The quadrupole moment Θ_xx of boratabenzene from energy bounds alone

Boratabenzene, C₅H₆B⁻, is the planar ring BH–CH–CH–CH–CH–CH, numbered 1 to 6 in that order. The ring atoms lie on a circle in the yz plane, with z pointing from its centre to B1 and numbers increasing from +z towards +y, and outside bonds are radial. Its bonds, and their symmetric copies, are B1–C2 = 1.52, C2–C3 = 1.40, C3–C4 = 1.41, B–H = 1.19 and C–H = 1.09 Å. Ĥ is the Coulomb Hamiltonian of 6 π electrons (36 more are frozen) in 6 orbitals: π₁² π₂² π₃² of Hartree–Fock (RHF) in cc-pVDZ, and the 3 virtual π combinations closest to the STO-3G space. Its rounded integrals define a finite-basis problem, not the continuum one. Energies are in mEh, with totals counted from E(RHF) = −217.524 Eh. The Fock levels are π₁ −270 (28% on C4), π₂ −132 (26% each on C3 and C5), π₃ −67 (32% on C4), π₄ 456 (26% each on C2 and C6), π₅ 481 (41% on B1) and π₆ 682 (29% on B1). Percentages are uncertified weights of orbitals on atoms and, below, of vectors in excitations i → a of the RHF determinant (only the largest are listed).

ψ is the lowest of 95 ¹A₁ states (in C₂v), and A is the quadrupole moment Θ_xx, ½Σq(3x² − r²) over all charges q, about the centre of nuclear charge (in ea₀²). Operators are projected on these states. Enclose ⟨A⟩ in ψ from the concavity of the lowest energy of Ĥ + λA, using a sharp floor under the second level and these trial states, found anew at each λ in fixed orbitals: configuration interaction truncated by excitation rank. Bounds are rounded outwards. Widths are taken from the printed bounds; other table entries, intermediate steps and diagnostics use unrounded values.

As exceptions, the worked example's bounds on ⟨A⟩, its δ, each λ* and ratios quoted in the text come from the printed numbers. The Ritz bound U is rounded up, and Temple's L down.

Shell by shell, RHF gives −8.468 (nuclei and frozen electrons) + 2×1.321 (π₁) + 2×2.079 (π₂) + 2×1.866 (π₃) ≈ 2.06. A's spectrum lies between A₋ = 1.9 and A₊ = 10.58. With ψ as a trial state, the lowest ¹A₁ level of Ĥ + λ(A − 2.06) obeys E₀(λ) ≤ E₀(0) + λ(⟨A⟩ − 2.06). So ⟨A⟩ is enclosed by a Ritz bound U ≥ E₀(0) and Temple's L = E − σ²/(β − E) ≤ E₀(±λ), where E and σ are a trial state's mean energy and spread. β is the second level (at λ = 0, 71% π₃ → π₅) rounded down, and is proved by an untimed Cholesky factorization after lifting the lowest state. λ is in mEh per ea₀².

CISDT (64 functions) has U = −51.55. At λ = 100, L = −43.265 − 39.741²/(408 + 43.265) ≈ −46.77, so ⟨A⟩ ≥ 2.06 + (−46.77 + 51.55)/100 ≈ 2.10. At λ = −50, L = −61.480 − 60.279²/(199 + 61.480) ≈ −75.43, so ⟨A⟩ ≤ 2.06 + (−51.55 + 75.43)/50 ≈ 2.54.
λ | E | σ | β | L | ⟨A⟩
−200 | −154.72 | 88.9 | −146 | −1062.31 | ≤ 7.12
−100 | −78.01 | 70.2 | 105 | −104.91 | ≤ 2.60
−50 | −61.48 | 60.3 | 199 | −75.43 | ≤ 2.54
−20 | −54.91 | 55.1 | 248 | −64.95 | ≤ 2.73
−10 | −53.14 | 53.5 | 263 | −62.21 | ≤ 3.13
0 | −51.56 | 52.0 | 278 | −59.77 | –
20 | −48.88 | 49.2 | 306 | −55.70 | ≥ 1.85
50 | −45.94 | 45.3 | 346 | −51.17 | ≥ 2.06
100 | −43.27 | 39.7 | 408 | −46.77 | ≥ 2.10
200 | −43.61 | 31.4 | 520 | −45.36 | ≥ 2.09
500 | −66.20 | 18.3 | 824 | −66.58 | ≥ 2.02

Summed over excited states, the uncertified curvature −E₀″(0) is χ = 2×0.320²/516 (45% π₁ → π₅) + 2×0.319²/594 (27% π₂² → π₄²) + 2×0.344²/625 (24% π₂ π₃ → π₄ π₅) + 2×0.260²/875 (26% π₂ π₃ → π₄ π₆) + … ≈ 0.00188. If the uncertainty δ = U − L(0) = 8.22 and χ stayed constant, ±λ would give a width of 2δ/λ + χλ, which is least, 0.35, at λ* = √(16.44/0.00188) ≈ 94. Of the actual 0.44, rounding aside, about 58% comes from the errors of L, 30% from curvature and the rest from the error of U. Upper bounds E cannot replace L: doing so at λ = ±10 would claim [2.2014, 2.2184], and miss the true 2.2258.

For each trial space, trying round λ in a range set by λ*, the excitation gap and A's spread, and with the width in units of 0.162, the distance from RHF's 2.064 to the uncertified true 2.226:
trial | dimension | ms each | δ | λ* | best λ tried | lower | upper | width
RHF | 1 | <0.1 | 150 | 400 | 1000, −100 | A₋ | 6.4 | 28
CISD | 31 | 0.2 | 10 | 100 | 100, −50 | 2.08 | 2.61 | 3.3
CISDT | 64 | 0.2 | 8.2 | 94 | 100, −50 | 2.10 | 2.54 | 2.7
CISDTQ | 89 | 0.3 | 0.11 | 11 | ±10 | 2.206 | 2.249 | 0.27
CISDTQ5 | 94 | 0.4 | 0.092 | 9.9 | ±10 | 2.208 | 2.247 | 0.24

From CISDT to CISDTQ5, δ shrinks 89-fold and the width 11-fold. The RHF value, 2.0644, is first excluded by CISD, and CISDTQ5 proves that correlation in this space raises ⟨A⟩ by 0.143 to 0.183 ea₀². Of the uncertified shift, 0.162, changes of occupation (chiefly π₁ −0.030, π₂ −0.060, π₃ −0.052, π₄ +0.066 and π₅ +0.051) supply 0.179. The other −0.017 is off-diagonal, A_pq times the density matrix, with its largest terms from π₃–π₅ (2×0.105×(−0.0353) ≈ −0.0074), π₂–π₄ (2×0.150×(−0.0148) ≈ −0.0044) and π₃–π₆ (2×0.215×(−0.00740) ≈ −0.0032).